16 particles with the Coulomb repulsion 1/r in a periodic 2D cell

16 identical classical particles lie in a periodic cell of area 16, which is a square. They and their images interact by v(r) = 1/r, in a uniform neutralizing background. Enclose e₀, the least value of the energy per particle e.

Bounds, including those on the frustration, are rounded outwards (lower ones down, upper ones up) after allowing for numerical error, which can move even a round value. Gaps come from the printed bounds.

The edges are 4, 4, and the wave exp(2πik·x) with indices (n₁ n₂) has k² = q/16, where q = n₁² + n₂². Take Ewald's split v = s + w with s = erfc(√π r)/r, and let a hat denote the Fourier transform. Then e = b + ½ Σ s(r) + ½ Σ m ŵ(k). The first sum is over a particle's partners and images, averaged over particles, and the second over k ≠ 0, with m = |Σ exp(2πik·x)|²/256. The constant is b = [−ŝ(0) − w(0)]/2 = −2. Both sums are nonnegative, so e₀ ≥ −2.0001.

A Bravais lattice fits if its reciprocal basis has integer indices with determinant ±16. The best found are:
basis | q | first three r (partners) | ½ Σ s | ½ Σ m ŵ | e, at most
(4 0) (2 4) | 16, 20 | 1 (2), 1.118 (4), 1.803 (4) | 0.0213 | 0.0213 | −1.9574
(4 0) (1 4) | 16, 17 | 1 (2), 1.031 (2), 1.25 (2) | 0.0231 | 0.0231 | −1.9538
(4 0) (0 4) | 16, 16 | 1 (4), 1.414 (4), 2 (4) | 0.02493 | 0.02493 | −1.9501
(3 2) (2 −4) | 13, 20 | 0.901 (2), 1.118 (2), 1.346 (2) | 0.03164 | 0.03164 | −1.9367
None of 304 numerical descents beats the first.

Following Delsarte and Yudin, move a function g(x) = Σ g_k cos(2πk·x)/16 from the first sum to the second. Both stay nonnegative if g lies below s summed over images and g_k ≥ −ŵ(k), and the bound rises by [g₀ − g(0)]/2. Linear programs find g, and Taylor bounds on boxes prove the inequality. Gaps are relative to the 0.0426 between b and the upper bound. Unused waves have g_k = 0, so their ½ Σ m ŵ is dropped, which is listed for the best trial on the same scale. The relaxed (dual) optimum can give an unused wave an impossible m ≤ −0.002, and the first with k² < 5.5 is named.
q up to | waves | lower bound | gap | dropped | violated | seconds
5 | 20 | −1.9898 | 76% | 50% | m(2 2) = −0.63 | 0.1
10 | 36 | −1.9817 | 57% | 50% | m(3 2) = −0.13 | 0.2
17 | 56 | −1.9725 | 35% | 21% | m(5 1) = −0.041 | 0.2
34 | 108 | −1.9598 | 5.6% | under 0.1% | m(6 0) = −0.058 | 0.2
53 | 176 | −1.9591 | 4.0% | under 0.1% | m(8 2) = −0.076 | 0.3
80 | 248 | −1.9591 | 4.0% | under 0.1% | m(9 0) = −0.016 | 0.3
So −1.9591 ≤ e₀ ≤ −1.9574.

Some waves of the best certificate, with m averaged over those related by symmetry (uncertified; 0 means zero within the solvers' tolerance):
indices | number | q | k | ŵ | ŵ + g_k | m, relaxed | m, trial
(1 0) | 4 | 1 | 0.250 | 2.12 | 2.19 | 0 | 0
(1 1) | 4 | 2 | 0.354 | 1.06 | 1.10 | 0 | 0
(2 0) | 4 | 4 | 0.500 | 0.420 | 0.432 | 0 | 0
(2 1) | 8 | 5 | 0.559 | 0.288 | 0.291 | 0 | 0
(2 2) | 4 | 8 | 0.707 | 0.108 | 0.0951 | 0 | 0
(3 0) | 4 | 9 | 0.750 | 0.0801 | 0.0649 | 0 | 0
(3 1) | 8 | 10 | 0.791 | 0.0601 | 0.0445 | 0 | 0
(3 2) | 8 | 13 | 0.901 | 0.0265 | 0.0112 | 0 | 0
(4 0) | 4 | 16 | 1.000 | 0.0122 | 0 | 0.022 | 0.50
(4 1) | 8 | 17 | 1.031 | 0.00948 | 0 | 0.28 | 0
(3 3) | 4 | 18 | 1.061 | 0.00740 | 0 | 0.31 | 0
(4 2) | 8 | 20 | 1.118 | 0.00454 | 0 | 0.24 | 0.50
(4 3) | 8 | 25 | 1.250 | 0.00138 | 0 | 0.011 | 0
(5 0) | 4 | 25 | 1.250 | 0.00138 | 0 | 0.085 | 0
(5 1) | 8 | 26 | 1.275 | 0.00110 | 0 | 0.033 | 0
Over all waves, and from unrounded values, the trial's ½ Σ (ŵ + g_k) m is under 1% of the gap, and its pairs' s − g is the rest.

The infinite triangular crystal has e = −1.96052. This cell provably frustrates it, by between 0.0014 and 0.0032 per particle.